Lower bounds from smaller clusters, for charges (+3, +3, −2, −2) of masses (2, 2, 1.5, 1)

Four point charges move in continuous three-dimensional space, with H = Σ pᵢ²/2mᵢ + Σᵢ<ⱼ qᵢqⱼ/rᵢⱼ and ħ = 1. Particles 1 to 4 have charges +3, +3, −2, −2 and masses 2, 2, 1.5, 1. E is the bottom of the spectrum, at zero total momentum, with identical particles symmetric in space. Labels such as 13 name groups of particles. Bound E by splitting H.

Bounds are rounded outwards (lower ones down, upper ones up). Gaps, and percentages of them, come from the printed numbers.

If H is split into pieces, E is at least the sum of their ground energies. An attraction −g/r with kinetic energy νk²/2, where the momentum k is conjugate to the separation, has the ground energy −g²/(2ν). An isolated pair has ν = 1/mᵢ + 1/mⱼ:
attracting pairs | g | ν | energy alone
13, 23 | 6 | 7/6 | −108/7
14, 24 | 6 | 1.5 | −12

Drop the repulsions (12, 34) and divide each particle's kinetic energy equally among its attractions. Rounded down, the pairs get ν₁₃ = ν₂₃ = 7/12; ν₁₄ = ν₂₄ = 0.75, so E ≥ −½[2 × 36/(7/12) + 2 × 36/0.75] ≥ −109.715. Better, particle 1 gives 0.67 to 13 and 0.33 to 14; 2 gives 0.67 to 23 and 0.33 to 24; 3 gives 0.5 to 13 and 0.5 to 23; 4 gives 0.5 to 14 and 0.5 to 24. Then ν₁₃ = ν₂₃ = 0.6683; ν₁₄ = ν₂₄ = 0.665, and E ≥ −½[2 × 36/0.6683 + 2 × 36/0.665] ≥ −108.004.

At zero total momentum p₁ can be eliminated, and any combination Σcₙpₙ with cⱼ − cᵢ = 1 (and c₁ = 0) is conjugate to the separation of i and j. A semidefinite program picks
k₁₃ = 0.578p₂ + p₃ + 0.389p₄, ν₁₃ = 0.893
k₁₄ = 0.445p₂ + 0.3p₃ + p₄, ν₁₄ = 1.018
k₂₃ = −0.578p₂ + 0.422p₃ − 0.189p₄, ν₂₃ = 0.893
k₂₄ = −0.445p₂ − 0.145p₃ + 0.555p₄, ν₂₄ = 1.018
To three decimals, Σνk² is p₂² + 1.165p₃² + 1.499p₄² + p₂·p₃ + p₂·p₄ + 0.999p₃·p₄, and twice the kinetic energy is p₂² + 1.167p₃² + 1.5p₄² + p₂·p₃ + p₂·p₄ + p₃·p₄. Unrounded, the latter minus the former is positive semidefinite. So E ≥ −½[2 × 36/0.893 + 2 × 36/1.018] ≥ −75.678.

A triple can also keep part of a repulsion. Each takes a positive part of the kinetic form, which fixes its three ν (rounded here, with their shares of the isolated values; the rest of each is spent in triples that lack that pair). Its energy is at least inf (hφ)/φ for its Hamiltonian h and any φ > 0 (Barta). Here log φ is a polynomial of 255 terms in compactified distances, and Bernstein expansions verify the infimum. With optimized shares:
134 (and likewise 234): potential −1.68/r₁₃ − 2.1/r₁₄ + 2/r₃₄, with ν₁₃ = 0.3495 (30%), ν₁₄ = 0.4868 (32%), ν₃₄ = 0.0467 (2.8%). Its pair 14 alone would have −4.530, and the triple is above −4.6346.
123: potential −4.32/r₁₃ − 4.32/r₂₃ + 4.95/r₁₂, with ν₁₃ = 0.7937 (68%), ν₂₃ = 0.7937 (68%), ν₁₂ = 0.1390 (14%). Its pair 13 alone would have −11.76, and the triple is above −11.8738.
124: potential −3.9/r₁₄ − 3.9/r₂₄ + 4.05/r₁₂, with ν₁₄ = 0.9593 (64%), ν₂₄ = 0.9593 (64%), ν₁₂ = 0.0616 (6.2%). Its pair 14 alone would have −7.928, and the triple is above −8.7896.
So E ≥ −2 × 4.6346 − 11.8738 − 8.7896 ≥ −29.933.

From above, the separately calculated fragments 13 + 24 give E ≤ −27.428, which 200 correlated Gaussians don't improve. Relative to that energy:
pieces | E ≥ | gap | seconds
pairs, equal shares | −109.715 | 300% | –
pairs, tuned shares | −108.004 | 294% | –
pairs, mixed momenta | −75.678 | 176% | 0.03
triples | −29.933 | 9.1% | 85
Thus −29.933 ≤ E ≤ −27.428, from the row for triples. Triples close 95% of the gap that pairs leave.

The rest is uncertified. The triples' own trial energies add up to −29.738, so up to about 7.8% of their gap comes from bounding them, and the rest from the splitting. With the repulsions dropped, the best triples would give about −73.3. The last column is the loss, relative to |E|, of the best splitting without that triple and its copies.
triple | loss without it
134 (×2) | 34%
123 | 44%
124 | 36%